Does a stack of four dielectric layers reflect at every angle up to 90°?

An infinite stack of period 1 has thicknesses d = 0.4, 0.4, 0.1 and 0.1 and permittivities ε = 20, 4, 5 and 8. Let ν be the period over the vacuum wavelength, and λ = (2πν)². Light that has angle θ in vacuum obeys −(p u′)′ = λ w u, with p = 1 and w = ε − sin²θ for TE waves, or p = 1/ε and w = 1 − sin²θ/ε for TM waves. The first gap runs from ν₁ to ν₂. Is any frequency in it for both polarizations and all θ ≤ 90°?

Bounds are rounded outwards (lower ones down, upper ones up). Percentages come from the printed numbers.

As θ grows w falls, so by min–max every edge rises, and only ν₂ at 0° and ν₁ at 90° matter. At 0° the two polarizations have the same bands, so start there with TE. The edges are the two lowest antiperiodic eigenvalues λⱼ = 1/xⱼ, and by Hadamard's theorem the period's transfer matrix has (2 + tr T)/4 = Π(1 − λxⱼ). A layer with r = d/p, m = wd and φ² = λrm multiplies (u, pu′) by [[cos φ, r sin φ/φ], [−λm sin φ/φ, cos φ]]. The running product T is a power series with exact rational coefficients, shown here cut short and rounded:

through layer | r | m | T₁₁ | T₁₂ | T₂₁ | T₂₂
1 | 0.4 | 8 | 1 − 1.6λ + 0.42667λ² | 0.4 − 0.21333λ | −8λ + 4.2667λ² | 1 − 1.6λ + 0.42667λ²
2 | 0.4 | 1.6 | 1 − 5.12λ + 3.0037λ² | 0.8 − 1.024λ | −9.6λ + 9.5573λ² | 1 − 2.56λ + 1.3653λ²
3 | 0.1 | 0.5 | 1 − 6.105λ + 4.0956λ² | 0.9 − 1.3008λ | −10.1λ + 12.362λ² | 1 − 2.985λ + 1.9448λ²
4 | 0.1 | 0.8 | 1 − 7.155λ + 5.5897λ² | 1 − 1.6367λ | −10.9λ + 17.660λ² | 1 − 3.745λ + 3.1147λ²

The full, unrounded product has
(2 + tr T)/4 ≈ 1 − 2.725 λ + 2.17609 λ² − 0.691693 λ³ + 0.117912 λ⁴ − 0.0125214 λ⁵ + …

The xⱼ are the Green's operator's eigenvalues, all positive, and Newton's identities give its traces sₙ = Σ xⱼⁿ:
s₁ = Σr Σm/4 = 1×10.9/4 = 2.725
s₂ ≈ 2.725 s₁ − 2.17609 × 2 ≈ 3.07345
s₃ ≈ 2.725 s₂ − 2.17609 s₁ + 0.691693 × 3 ≈ 4.52039
s₄ ≈ 2.725 s₃ − 2.17609 s₂ + 0.691693 s₁ − 0.117912 × 4 ≈ 7.04317
s₅ ≈ 2.725 s₄ − 2.17609 s₃ + 0.691693 s₂ − 0.117912 s₁ + 0.0125214 × 5 ≈ 11.2230

Since x₁ ≤ s₁, ν₁ ≥ 0.0964 (Lyapunov, Krein). The ratio sₙ/sₙ₋₁ bounds x₁ from below, being a weighted mean of the xⱼ. Likewise the roots of (s₃ − xs₂)(s₅ − xs₄) = (s₄ − xs₃)² are Ritz values, and bound x₁ and x₂ from below. From these s₂ to s₅, x² − 2.1893x + 0.92843 ≈ 0, so x₁ ≥ 1.6141 and x₂ ≥ 0.575. Each leaves less of s₅ for the other: x₁⁵ + x₂⁵ ≤ s₅, with x₂ ≤ x₁, gives x₁ ≤ 1.6201 and x₂ ≤ 0.768. The exact traces confirm all four. Without rounding, in terms of ν = 1/(2π√x), and ending at other traces, against a true gap of about 0.071854 (uncertified, from the roots of 2 + tr T):

last trace | ν₁ | ν₂ | share of the gap proved
1 | ≥ 0.0964 | ≥ 0.136 | none
2 | [0.120, 0.150] | ≥ 0.142 | none
3 | [0.1237, 0.1313] | ≥ 0.151 | 27.4%
4 | [0.1247, 0.1268] | [0.162, 0.308] | 49.0%
5 | [0.12504, 0.12527] | [0.181, 0.210] | 77.6%
6 | [0.125099, 0.125116] | [0.1932, 0.1989] | 94.8%
7 | [0.1251036, 0.1251048] | [0.19628, 0.19727] | 99.1%
8 | [0.1251039, 0.1251041] | [0.19684, 0.19701] | 99.8%
9 | [0.1251039, 0.1251040] | [0.196939, 0.196967] | 99.97%

For TM at 90°:

through layer | r | m | T₁₁ | T₁₂ | T₂₁ | T₂₂
1 | 8 | 0.38 | 1 − 1.52λ + 0.38507λ² | 8 − 4.0533λ | −0.38λ + 0.19253λ² | 1 − 1.52λ + 0.38507λ²
2 | 1.6 | 0.3 | 1 − 2.368λ + 1.1162λ² | 9.6 − 8.5333λ | −0.68λ + 0.76373λ² | 1 − 4.16λ + 2.1675λ²
3 | 0.5 | 0.08 | 1 − 2.728λ + 1.5477λ² | 10.1 − 10.809λ | −0.76λ + 0.96731λ² | 1 − 4.948λ + 2.9385λ²
4 | 0.8 | 0.0875 | 1 − 3.371λ + 2.4243λ² | 10.9 − 15.130λ | −0.8475λ + 1.2336λ² | 1 − 5.8668λ + 4.0680λ²

The full, unrounded product has
(2 + tr T)/4 ≈ 1 − 2.3094375 λ + 1.62308 λ² − 0.453973 λ³ + 0.0680545 λ⁴ − 0.00635263 λ⁵ + …

s₁ = Σr Σm/4 = 10.9×0.8475/4 = 2.3094375
s₂ ≈ 2.3094375 s₁ − 1.62308 × 2 ≈ 2.08734
s₃ ≈ 2.3094375 s₂ − 1.62308 s₁ + 0.453973 × 3 ≈ 2.43410
s₄ ≈ 2.3094375 s₃ − 1.62308 s₂ + 0.453973 s₁ − 0.0680545 × 4 ≈ 3.00969
s₅ ≈ 2.3094375 s₄ − 1.62308 s₃ + 0.453973 s₂ − 0.0680545 s₁ + 0.00635263 × 5 ≈ 3.82214

From these s₂ to s₅, x² − 1.8249x + 0.68616 ≈ 0, so x₁ ≥ 1.2950 and x₂ ≥ 0.529. Then x₁ ≤ 1.3048 and x₂ ≤ 0.710. The exact traces confirm all four. Without rounding, in terms of ν = 1/(2π√x), and ending at other traces, against a true gap of about 0.064368:

last trace | ν₁ | ν₂ | share of the gap proved
1 | ≥ 0.104 | ≥ 0.148 | none
2 | [0.132, 0.168] | ≥ 0.157 | none
3 | [0.137, 0.148] | ≥ 0.163 | 23.3%
4 | [0.1386, 0.1422] | [0.171, 0.336] | 44.7%
5 | [0.13933, 0.13986] | [0.188, 0.219] | 74.8%
6 | [0.139480, 0.139523] | [0.2003, 0.2060] | 94.4%
7 | [0.1394929, 0.1394961] | [0.20327, 0.20418] | 99.1%
8 | [0.1394939, 0.1394942] | [0.20376, 0.20392] | 99.8%
9 | [0.1394940, 0.1394941] | [0.203847, 0.203870] | 99.98%

So ν₁ at 90° lies in [0.1394940, 0.1394941] for TM, and nine traces likewise put it in [0.12914, 0.12915] for TE, against [0.196939, 0.196967] for ν₂ at 0°. Hence 0.1394941 < ν < 0.196939 is in the gap throughout, which is 80% of the gap proved at 0°.